The equation of state of the extended Hubbard model on a chain with four-rings and four sites per cell

Spin-½ electrons move on an infinite one-dimensional lattice with sites A, B, C and D in each cell. Each cell's bonds, with the far end's cell offset in brackets, are of five types:
  α: A–C
  β: A–D
  γ: B–C
  δ: A–B(1), B–A(1)
  ζ: B–B(1)
Coordination numbers are 4 for A, 5 for B, 2 for C, and 1 for D.

  H = Σ_bonds [−t T_ij + V n_i n_j] + Σ_sites U d_i,

with T_ij = Σ_σ (c†_iσ c_jσ + h.c.), n_i = n_i↑ + n_i↓ and d_i = n_i↑ n_i↓. Here t = 1, V = 1 and U = 2. Let e(n) be the ground-state energy per site at n electrons per site. What do bounds on it prove about the chemical potential, the charge gap at n = 5/4 and phase separation?

Bounds are rounded outwards (lower ones down, upper ones up), and the lines' intercepts down. Percentages come from the printed numbers.

Lower bounds come from Anderson's argument. In a symmetry-averaged state equivalent terms have equal means, so one cell of H − μ Σ n_i has the same mean as any cluster operator h with the same total coefficient for each type of term. That mean is at least the lowest level of h over all particle numbers, or the sum of these if several clusters share h. The coefficients are optimized on the sites A0 B0 C0 B1 (I) and A0 B0 C0 D0 (II), and then on A0 B0 A1 B1 C1 D1 A2 B2, there with T_ij and S_i·S_j allowed on further pairs (S_i the spin at i), in 7 s a point. Sites are named by position, so B1 is site B of cell 1. Upper bounds are from matrix-product states of bond dimension up to 56. The gap between the two is given relative to the energy that the upper bound gains over uncorrelated sites, filled at random so as to minimize just the on-site terms.

At n = 5/4, with sites numbered from 1 as listed, the coefficients on four sites, at μ = 5.01, round to
  h on I = −T_13 − T_23 − 2 T_14 − T_24 + 1.93 d_1 + 1.39 d_2 + 0.61 d_4 + 2 d_3 + n_1 n_3 + n_2 n_3 + 2 n_1 n_4 + n_2 n_4 − 2.78 n_1 − 3.77 n_2 − 1.24 n_4 − 5.01 n_3.
  h on II = −T_14 + 0.07 d_1 + 2 d_4 + n_1 n_4 − 2.23 n_1 − 5.01 n_4.
With 0, 1, 2, … electrons the lowest levels are about 0.00, −6.08, −11.03, −13.20, −14.293, −14.295, −13.16, −7.13, 0.33 on I; 0.00, −5.33, −8.915, −8.915, −8.915, −8.915, −8.915, −8.912, −8.41 on II. The proved minima give e ≥ [−14.2949 − 8.9155 + 5.01 × 5]/4 ≥ 0.459. A separate certificate, not shown, has less rounded coefficients, and its own minima over all particle numbers give 0.460.

The table's other lower bounds, including all those on 8 sites, come from separate certificates that are not shown. Unless stated otherwise, what follows uses the better lower bound in each row. Each certificate holds at every density, as a line of slope μ below e(n).
n | lower bound, 4 sites | lower bound, 8 sites | upper bound | uncorrelated sites | gap | the better bound's line
1/4 | −0.842 | −0.728 | −0.603 | 0.094 | 18% | −0.471 − 1.028n
1/2 | −1.257 | −0.841 | −0.726 | 0.375 | 10% | −1.04 + 0.398n
3/4 | −1.083 | −0.580 | −0.474 | 0.844 | 8.0% | −1.819 + 1.651n
1 | −0.567 | −0.041 | 0.007 | 1.500 | 3.2% | −2.713 + 2.672n
5/4 | 0.460 | 0.878 | 0.987 | 2.844 | 5.9% | −4.916 + 4.635n
3/2 | 1.973 | 2.375 | 2.511 | 4.375 | 7.3% | −9.006 + 7.587n
7/4 | 4.432 | 4.673 | 4.771 | 6.094 | 7.4% | −13.772 + 10.54n
Exactly, e(0) = 0 and e(2) = 8.

Since e is convex, its slopes on either side of n lie between those of any chords to a lower and a higher density. The best chords give:
  n = 1/4: μ ≥ (−0.728 − 0)/0.25 ≥ −2.92 and μ ≤ (−0.726 + 0.728)/0.25 ≤ 0.01
  n = 1/2: μ ≥ (−0.841 + 0.603)/0.25 ≥ −0.96 and μ ≤ (−0.474 + 0.841)/0.25 ≤ 1.47
  n = 3/4: μ ≥ (−0.580 + 0.726)/0.25 ≥ 0.58 and μ ≤ (0.007 + 0.580)/0.25 ≤ 2.35
  n = 1: μ ≥ (−0.041 + 0.474)/0.25 ≥ 1.73 and μ ≤ (0.987 + 0.041)/0.25 ≤ 4.12
  n = 5/4: μ ≥ (0.878 − 0.007)/0.25 ≥ 3.48 and μ ≤ (2.511 − 0.878)/0.25 ≤ 6.54
  n = 3/2: μ ≥ (2.375 − 0.987)/0.25 ≥ 5.55 and μ ≤ (4.771 − 2.375)/0.25 ≤ 9.59
  n = 7/4: μ ≥ (4.673 − 2.511)/0.25 ≥ 8.64 and μ ≤ (8 − 4.673)/0.25 ≤ 13.31
The charge gap at n = 5/4, the jump of the slope, is at most 6.54 − 3.48 = 3.06. Chords cannot show that it is positive.

If two densities coexist, e is linear between them. That rules out these pairs, and any that enclose them:
  0 and 1/2: mixed with weights 1/2 and 1/2, they have energy at least −0.421, but e(1/4) ≤ −0.603;
  1/4 and 3/4: mixed with weights 1/2 and 1/2, they have energy at least −0.654, but e(1/2) ≤ −0.726;
  1/2 and 1: mixed with weights 1/2 and 1/2, they have energy at least −0.441, but e(3/4) ≤ −0.474;
  3/4 and 5/4: mixed with weights 1/2 and 1/2, they have energy at least 0.149, but e(1) ≤ 0.007;
  1 and 3/2: mixed with weights 1/2 and 1/2, they have energy at least 1.167, but e(5/4) ≤ 0.987;
  5/4 and 7/4: mixed with weights 1/2 and 1/2, they have energy at least 2.775, but e(3/2) ≤ 2.511;
  3/2 and 2: mixed with weights 1/2 and 1/2, they have energy at least 5.187, but e(7/4) ≤ 4.771.

At a given μ the density minimizes e − μn. A line a + sn and a trial value Φ of e − μn then require a + (s − μ)n ≤ Φ.
  At μ = 1.5 the state with n = 3/4 reaches −1.599, so n ≥ (−1.599 + 1.040)/(0.398 − 1.5) ≥ 0.50 and n ≤ (−1.599 + 2.713)/(2.672 − 1.5) ≤ 0.96.
  At μ = 3.5 the state with n = 1 reaches −3.493, so n ≥ (−3.493 + 2.713)/(2.672 − 3.5) ≥ 0.94 and n ≤ (−3.493 + 4.916)/(4.635 − 3.5) ≤ 1.26.
  At μ = 6 the state with n = 5/4 reaches −6.513, so n ≥ (−6.513 + 4.916)/(4.635 − 6) ≥ 1.16 and n ≤ (−6.513 + 9.006)/(7.587 − 6) ≤ 1.58.
  At μ = 8 the state with n = 3/2 reaches −9.489, so n ≥ (−9.489 + 4.916)/(4.635 − 8) ≥ 1.35 and n ≤ (−9.489 + 13.772)/(10.54 − 8) ≤ 1.69.